A moment bootstrap for the extended Hubbard model on the zigzag ladder at n = 3/2

Spin-½ electrons move on an infinite one-dimensional lattice. The bonds are of two types:
  α (first neighbours): j–(j+1), with t = 1, V = 1
  β (second neighbours): j–(j+2), with t = 0.8, V = 0.8
Each site has four bonds.

  H = Σ_bonds [−t T_ij + V n_i n_j] + Σ_sites U d_i,

with T_ij = Σ_σ (c†_iσ c_jσ + h.c.), n_i = n_i↑ + n_i↓ and d_i = n_i↑ n_i↓. Here U = 2. There are n = 3/2 electrons per site, and e is the ground-state energy per site. Which families of operators raise the lower bound on e most?

Bounds on e are rounded outwards (lower ones down, upper ones up), and a tiny safety margin can shift even round values. Gaps and percentages come from the rounded bounds.

For any operators O_a, the matrix ⟨O_a† O_b⟩ is positive semidefinite. The expectation values (moments) of a ground state averaged over the symmetries of H obey this. So the least energy of all symmetric moments that do, and that have the given density, is a lower bound, which a sum of squares certifies. The equation of motion
  [c_2↑, H] = −0.8 [c_0↑ + c_4↑] − [c_1↑ + c_3↑] + 2 n_2↓ c_2↑ + 0.8 [n_0 + n_4] c_2↑ + [n_1 + n_3] c_2↑
suggests which O to try.

Positive density matrices on single bonds, kept throughout, give e ≥ 2.7999. At that optimum the amplitudes g = ⟨c†_i↑ c_j↑⟩ around a site have Σg² = 4 × 0.250² ≈ 0.250, above Pauli's limit ⟨n↑⟩(1 − ⟨n↑⟩) = 0.750 × 0.250 ≈ 0.188. Operators are taken from windows: those of radius 0 to 3, counted in bonds, around the site 0 hold 1, 5, 9 and 13 sites. Taking as O every c_i and c†_i in the largest window gives 3.6975. That optimum has Σg² = 2 × 0.082² + 2 × 0.180² ≈ 0.078. The site is empty, spin up, spin down or doubly occupied with probabilities 0, 0.250, 0.250 and 0.500, for which Cauchy–Schwarz allows 0.250(√0 + √0.500)² ≈ 0.125. Adding b_iσ = (2n_i,−σ − 1)c_iσ gives 3.7449. With windows of radius 0, 1, 2 and 3 this bound is 2.7999, 3.6437, 3.7384 and 3.7449.

Upper bounds come from trial states. Uncorrelated sites, filled at random so as to minimize just the on-site terms, have energy 5.05. A Hartree–Fock state in a quadrupled cell (local spins up to 0.20, hardly any net spin, densities that differ by up to 0.22 on equivalent sites) gives e ≤ 4.2188. Matrix-product states of bond dimension 16, 40 and 100 give e ≤ 4.1905, 4.1734 and 4.1681. A gap is the distance from a lower bound to 4.1681, relative to the energy 5.05 − 4.1681 = 0.8819 gained over the uncorrelated sites.

Each round now tries every remaining family and keeps the best. One-site operators fill the window of radius 2, and the others that of radius 1, which has 7 bonds. Here a pair i, j is a bond; a triple i, j, k is any three connected sites; l is two bonds from i; ñ_i = n_i − 1; S is the spin. Adjoints and all spin components are included. The 4-site ρ is the density matrix of the sites 0 1 2 3. A ground state also has ⟨[H, O]⟩ = 0, which is tried for number-conserving O of low degree whose equation needs no new moments. Trials above a size limit were skipped. Each entry is the rise of the rounded lower bound, in percent of the distance 0.4232 from 3.7449 to the upper bound, and 0 stands for anything under 0.05.
family | new moments at first | round 1 | round 2 | round 3 | round 4 | round 5 | round 6
{n_i, n_i², S_i, c†_i c_j} | 76 | 62.5 | 5.5 | 0.4 | 0 | 0 | 0
{c_i c_i, c_i c_j} | 32 | 0 | 0.5 | 0.6 | 0 | 0 | 0
ñ_i c_j | 75 | 70.4 | kept | kept | kept | kept | kept
S_i c_j | 87 | 11.7 | 6.6 | 3.4 | kept | kept | kept
c†_i c_j c_j | 79 | 0 | 0.8 | 0.9 | 0.4 | kept | kept
S_i S_j | 15 | 0 | 0 | 0 | 0 | 0 | 0
S_i b_j | 87 | 8.9 | 1.7 | 1.0 | 0.1 | 0.1 | not tried
ñ_i b_j | 75 | 64.8 | 1.4 | 0.7 | 0.2 | 0.2 | kept
c†_i c_j c_k | 440 | 2.1 | 11.3 | kept | kept | kept | kept
c†_i c_l | 13 | 0 | 0 | 0 | 0 | 0 | 0
S_i c_l | 58 | 3.4 | 1.1 | 0.4 | 0.2 | 0.2 | not tried
4-site ρ | 451 | 62.5 | 7.0 | 1.3 | 0.2 | 0.1 | 0.2
⟨[H, O]⟩ = 0 | 0 | no equations | no equations | 0 | 0 | 0 | 0
Once ñ_i c_j is in, the gain from c†_i c_j c_k grows from 2.1% to 11.3%. Once ñ_i c_j is in, the gain from c†_i c_j c_j grows from 0% to 0.8%. Most of what ñ_i b_j offered in round 1 is also supplied by ñ_i c_j. Most of what {n_i, n_i², S_i, c†_i c_j} offered in round 1 is also supplied by ñ_i c_j.

In the ladder each row adds to those above it. The last columns are some uncertified means at one optimum. Sums and limits use their unrounded values.
added | moments | largest matrix | seconds for this solve alone | lower bound | gap | d_i | T_ij on α | n_i n_j on α | T_ij on β | n_i n_j on β | Σg² | its Cauchy–Schwarz limit
bonds only | 18 | 4 | <0.1 | 2.7999 | 155% | 0.500 | 1.000 | 2.000 | 1.000 | 2.000 | 0.250 | 0.125
c_i | 28 | 13 | <0.1 | 3.6975 | 53% | 0.500 | 0.327 | 2.000 | 0.719 | 2.000 | 0.078 | 0.125
b_i | 48 | 26 | <0.1 | 3.7449 | 48% | 0.501 | 0.341 | 2.001 | 0.647 | 2.001 | 0.067 | 0.136
ñ_i c_j | 123 | 40 | 0.1 | 4.0427 | 14% | 0.530 | 0.325 | 2.167 | 0.660 | 2.084 | 0.068 | 0.179
c†_i c_j c_k | 576 | 88 | 1 | 4.0906 | 8.8% | 0.527 | 0.315 | 2.190 | 0.669 | 2.119 | 0.068 | 0.177
S_i c_j | 636 | 102 | 2 | 4.1051 | 7.1% | 0.530 | 0.317 | 2.192 | 0.666 | 2.129 | 0.068 | 0.178
c†_i c_j c_j | 697 | 116 | 3 | 4.1067 | 7.0% | 0.530 | 0.316 | 2.193 | 0.668 | 2.130 | 0.068 | 0.179
ñ_i b_j | 925 | 130 | 4 | 4.1076 | 6.9% | 0.531 | 0.317 | 2.193 | 0.670 | 2.131 | 0.069 | 0.179
4-site ρ | 1183 | 130 | 5 | 4.1084 | 6.8% | 0.531 | 0.317 | 2.194 | 0.671 | 2.133 | 0.069 | 0.179
all the others at once | 1455 | 150 | 10 | 4.1098 | 6.6% | 0.531 | 0.316 | 2.195 | 0.672 | 2.133 | 0.069 | 0.179

From the bound 4.1084 after round 6, leaving out c_i costs 0.0582; c†_i c_j c_k costs 0.0194; ñ_i c_j costs 0.0106; S_i c_j costs 0.0084; b_i costs 0.0028; c†_i c_j c_j costs 0.0013; ñ_i b_j costs 0.0011; 4-site ρ costs 0.0008.

The gap 0.0583 of the best bound splits among the terms of H by the difference of their uncertified means:
term | coefficient per site | mean in the bound | in the best trial state | part of the gap
d_i | 2 | 0.5312 | 0.5323 | 0.002
T_ij on α bonds | −1 | 0.3158 | 0.3406 | −0.025
n_i n_j on α bonds | 1 | 2.1945 | 2.2035 | 0.009
T_ij on β bonds | −0.8 | 0.6721 | 0.6181 | 0.043
n_i n_j on β bonds | 0.8 | 2.1330 | 2.1688 | 0.029

Result: 4.1098 ≤ e ≤ 4.1681, a gap of 6.6%. The best mean-field energy found, 4.2188, is too high by 0.0507 to 0.1090.